13 strictly correlated electrons in an exponential dot

In the continuous plane, 13 electrons have a density ρ ∝ exp(−2r). Pairs at distance d repel with w = 1/√(d² + 1). V is the least mean repulsion of any plan, a joint distribution of the 13 positions with density ρ.

Bounds on V are rounded outwards (lower ones down, upper ones up), and percentages come from the printed numbers.

A first bound uses only ∫r²ρ = 13·1.5 = 19.5. As Σ_{i<j} d² = 13Σ|r_i|² − |Σr_i|², the mean d² of the 78 pairs is at most (1/6)·19.5 = 3.25, and since w is falling and convex in d², V is at least 78 times w at that d²: V ≥ 37.8.

Upper bounds. The mean number N(r) within r is 1, 2, … at r = 0.228, 0.347, 0.454, 0.559, 0.666, 0.779, 0.902, 1.04, 1.20, 1.40, 1.67, 2.11. Cut ρ into 2600 thin annuli of equal weight, deal them into 200 equally likely configurations, optimize each one's angles and rotate it at random. Placing electrons at N(r) = t, 1 + t, 2 + t, … for 0 < t < 1 gives V ≤ 46.0246, the zigzag t, 2 − t, 2 + t, 4 − t, 4 + t, … gives 45.9982, and annealing the deal gives 45.9947 (11 s).

Lower bounds. Suppose w ≥ g = u(r) + u(r′) + Σ_{l≤L} K_l(r, r′) cos lθ at all radii and mutual angles θ, where each kernel K_l is positive semidefinite. Summed over all pairs and self-pairs, its term is a sum of squared multipole moments, which average at least those of ρ (zero for l > 0). So V ≥ 12∫ρu + ½∬ρρK₀ − ½Σ∫ρK_l(r, r). A semidefinite program finds g in 20 radial splines, and interval arithmetic checks it everywhere, lowering it slightly where needed. Gaps to the best plan are relative to its repulsion:
L | unknowns | V ≥ | gap | time | g at r = r′ = 0.84
0 | 210 | 38.5386 | 16% | 4 s | 0.511
1 | 420 | 44.5980 | 3.0% | 11 s | 0.643 + 0.169 cos θ
2 | 630 | 45.7059 | 0.63% | 11 s | 0.679 + 0.208 cos θ + 0.040 cos 2θ
3 | 840 | 45.9400 | 0.12% | 9 s | 0.690 + 0.220 cos θ + 0.049 cos 2θ + 0.010 cos 3θ
4 | 1050 | 45.9842 | 0.023% | 10 s | 0.694 + 0.225 cos θ + 0.053 cos 2θ + 0.013 cos 3θ + 0.003 cos 4θ
6 | 1470 | 45.9897 | 0.011% | 18 s | 0.695 + 0.227 cos θ + 0.054 cos 2θ + 0.014 cos 3θ + 0.004 cos 4θ + 0.001 cos 5θ
Terms of g under 0.0005 in size are left out.

So 45.9897 ≤ V ≤ 45.9947. What follows is uncertified.

The bound's derivative approximates the Kantorovich potential v = δV/δρ; a trap −v would balance the repulsion. The last three columns are averages over the best plan, for an electron at r and for the count within r:
r | N(r) | ρ | v − v(3.1) | outward force | distance to nearest neighbour | count's variance
0.093 | 0.20 | 6.9 | 5.28 | 0.35 | 0.41 | 0.2
0.17 | 0.60 | 5.9 | 5.25 | 0.63 | 0.41 | 0.2
0.34 | 1.94 | 4.2 | 5.09 | 1.2 | 0.45 | 0.4
0.48 | 3.24 | 3.2 | 4.89 | 1.6 | 0.47 | 0.3
0.62 | 4.57 | 2.4 | 4.64 | 1.9 | 0.51 | 0.5
0.76 | 5.83 | 1.8 | 4.35 | 2.2 | 0.59 | 0.5
0.92 | 7.14 | 1.3 | 3.99 | 2.4 | 0.64 | 0.4
1.1 | 8.39 | 0.92 | 3.55 | 2.5 | 0.75 | 0.3
1.4 | 10.00 | 0.50 | 2.82 | 2.4 | 0.98 | 0.3
1.7 | 11.09 | 0.28 | 2.14 | 2.1 | 1.2 | 0.5
2.4 | 12.38 | 0.068 | 0.876 | 1.5 | 1.7 | 0.2
3.1 | 12.81 | 0.017 | 0 | 1.0 | 2.3 | 0.2

How closely the rounded series for g follow w at r = r′ = 0.84 (rounded and not yet lowered, they can slightly exceed it):
θ | w | L = 1 | L = 2 | L = 4 | L = 6
15° | 0.977 | 0.806 | 0.915 | 0.968 | 0.973
30° | 0.917 | 0.789 | 0.879 | 0.914 | 0.916
45° | 0.841 | 0.763 | 0.826 | 0.841 | 0.841
60° | 0.766 | 0.728 | 0.763 | 0.766 | 0.766
75° | 0.699 | 0.687 | 0.698 | 0.699 | 0.700
90° | 0.644 | 0.643 | 0.639 | 0.644 | 0.645
105° | 0.600 | 0.599 | 0.591 | 0.601 | 0.600
120° | 0.566 | 0.559 | 0.555 | 0.567 | 0.566
150° | 0.525 | 0.497 | 0.519 | 0.524 | 0.524
180° | 0.511 | 0.474 | 0.511 | 0.512 | 0.511

Each program's dual is a relaxed pair distribution. In any plan 13 + 2⟨Σ_{i<j} cos lθ⟩ is a mean square, but these distributions need to keep it nonnegative only for l ≤ L:
l | L = 1 | L = 2 | L = 4 | L = 6 | plan
1 | 1.2 | 0.4 | 0.5 | 0.5 | 0.1
2 | −137 | 4 | 0.8 | 1.0 | 1.7
3 | 47 | −123 | 5 | 2.2 | 2.1
4 | 149 | 56 | 5 | 8 | 10
5 | −40 | 26 | −45 | 3 | 2.3
6 | −102 | 115 | 66 | 15 | 7